Barta bounds for the 7hφ level of CH⁶⁺ at R = 1.5

An electron in ℝ³ has H = −½Δ − 6/r_A − 1/r_B in atomic units, with A and B fixed 1.5 apart. With ξ = (r_A+r_B)/1.5 and η = (r_B−r_A)/1.5, 7hφ is ρ³e^(3iφ)f(ξ)g(η), in cylindrical ρ and φ, where f has one node and g has 2 nodes. We enclose its energy E without any integral.

Bounds are rounded outwards (lower ones down, upper ones up). Gaps come from the printed bounds.

For E = −(8/9)p², 2r_Ar_B(H−E) acts on fg as the sum of
X = −(ξ²−1)∂² − 8ξ∂ + p²(ξ²−1) − 10.5ξ and Y = −(1−η²)∂² + 8η∂ + p²(1−η²) − 7.5η.
X's second eigenvalue α and Y's third β grow with p and cancel at 7hφ, so α + β ≥ 0 at some p proves E ≥ −(8/9)p². Barta's inequality, applied between the nodes, keeps them within the ranges of Xf/f and Yg/g for trial functions with the right numbers of nodes. These ratios have poles unless Xf and Yg vanish at the nodes.

From below, take p = 0.751, t = (ξ−1)/(ξ+1) in [0,1), and f = (ξ+1)^(2.991) e^(−0.751ξ)h(t). Then Xf/f has the term (1.502×6.991 − 10.5)ξ ≥ 0.000482, and the rest is −16.4565 − 17.9191t − [t(1−t)²h″ + (4 + 0.978t − 7.982t²)h′]/h. Put h = (t−0.7782)exp(∫v dt) with v = ℓ + (t−0.7782)(−0.484), where ℓ ≈ 0.9506 has the least degree that makes Xf vanish at 0.7782. That makes the rest
−16.6252 − 7.2858t + 11.0697t² − 6.9765t³ + 1.7532t⁴ − 0.2343t⁵,
whose turning and end values are −16.6252 at t = 0, −18.3143 at 0.66, −18.2896 at 0.92 and −18.2988 at 1. Adding the ξ term's 0.000482, α ≥ −18.314.
Put g = (η+0.216)(η−0.437)exp(∫v dη) with v = ℓ + (η+0.216)(η−0.437)(−0.001), where ℓ ≈ 0.6265 + 0.0063η has the least degree that makes Yg vanish at −0.216 and 0.437. Then Yg/g = 0.5640 − 7.5η − 0.5640η² − (1−η²)(0.3991 + 0.0062η − 0.0012η² − (1×10⁻⁵)η³ + (1×10⁻⁶)η⁴) + 8η(0.6266 + 0.0065η − 0.001η²) − (−18.2543 − 2.5127η − 0.0256η² + 0.004η³), the last bracket coming from differentiating the factor (η+0.216)(η−0.437). That is
18.4192 + 0.0190η − 0.0860η² − 0.0058η³ − 0.0012η⁴ − (1×10⁻⁵)η⁵ + (1×10⁻⁶)η⁶,
whose turning and end values are 18.3188 at η = −1, 18.4202 at 0.11 and 18.3451 at 1. So β ≥ 18.318, α + β ≥ 0.004, and E ≥ −(8/9)(0.751)² ≥ −0.5014. Here and below, coefficients are shown rounded, but each step and value uses the exact ones.

From above, take p = 0.749, and f = (ξ+1)^(3.009) e^(−0.749ξ)h(t). Then Xf/f has the term (1.498×7.009 − 10.5)ξ ≤ −0.000518, and the rest is −16.5435 − 18.0811t − [t(1−t)²h″ + (4 + 1.022t − 8.018t²)h′]/h. Put h = (t−0.7792)exp(∫v dt) with v = ℓ + (t−0.7792)(−1.037), where ℓ ≈ 0.9451 has the least degree that makes Xf vanish at 0.7792. That makes the rest
−18.4227 − 5.3618t + 16.7876t² − 16.6247t³ + 5.7868t⁴ − 1.0754t⁵,
whose turning and end values are −18.4227 at t = 0, −18.9546 at 0.23, −18.4374 at 0.73 and −18.9101 at 1. Adding the ξ term's −0.000518, α ≤ −18.423.
Put g = (η+0.216)(η−0.437)exp(∫v dη) with v = ℓ + (η+0.216)(η−0.437)(−0.001), where ℓ ≈ 0.6265 + 0.0063η has the least degree that makes Yg vanish at −0.216 and 0.437. Then Yg/g = 0.5610 − 7.5η − 0.5610η² − (1−η²)(0.3991 + 0.0062η − 0.0012η² − (1×10⁻⁵)η³ + (1×10⁻⁶)η⁴) + 8η(0.6266 + 0.0065η − 0.001η²) − (−18.2543 − 2.5127η − 0.0256η² + 0.004η³)
= 18.4162 + 0.0190η − 0.0830η² − 0.0058η³ − 0.0012η⁴ − (1×10⁻⁵)η⁵ + (1×10⁻⁶)η⁶,
whose turning and end values are 18.3188 at η = −1, 18.4173 at 0.11 and 18.3451 at 1. So β ≤ 18.418, α + β ≤ −0.005, and E ≤ −(8/9)(0.749)² ≤ −0.4986.

At p = 0.751, α's floor −18.314 becomes −23.24 with the node 0.7782 at 0.7682, −24.64 with the node 0.7782 at 0.7882 and −18.38 without the coefficient −0.484. At p = 0.751, β's floor 18.318 becomes 15.39 with the node −0.216 at −0.266, 9.62 with the node −0.216 at −0.166, 8.62 with the node 0.437 at 0.387, 14.56 with the node 0.437 at 0.487 and 18.309 without the coefficient −0.001. Without (ξ+1)^(2.991), Xf/f would fall like −4.492ξ and give no bound.

Tuning p, the nodes and the polynomials in the two exponents, of the listed degrees in t and η, gives these bounds on E. It starts from a fit to the finite-difference results below. The slack is how far the floors lie under α and β at the true p.
degrees | lower | upper | gap/(−E) | slack under α, β | time
1, 2 | −0.502 | −0.476 | 5.2% | 0.07, 0.004 | 80 ms
1, 3 | −0.502 | −0.476 | 5.2% | 0.07, 0.0002 | 90 ms
2, 4 | −0.50030 | −0.49935 | 0.19% | 0.01, 4×10⁻⁶ | 0.1 s
2, 5 | −0.50030 | −0.49935 | 0.19% | 0.01, <10⁻⁶ | 0.1 s
3, 6 | −0.50017 | −0.50003 | 0.028% | 0.0005, <10⁻⁶ | 0.2 s
4, 8 | −0.5001627 | −0.5001557 | 0.0014% | 0.0001, <10⁻⁶ | 0.1 s
5, 10 | −0.5001612 | −0.5001599 | 0.00026% | 7×10⁻⁶, <10⁻⁶ | 0.3 s

Finite differences, uncertified, give E ≈ −0.500161 and α = −β ≈ −18.39, with f vanishing at t ≈ 0.779 and g vanishing at η ≈ −0.216 and 0.437.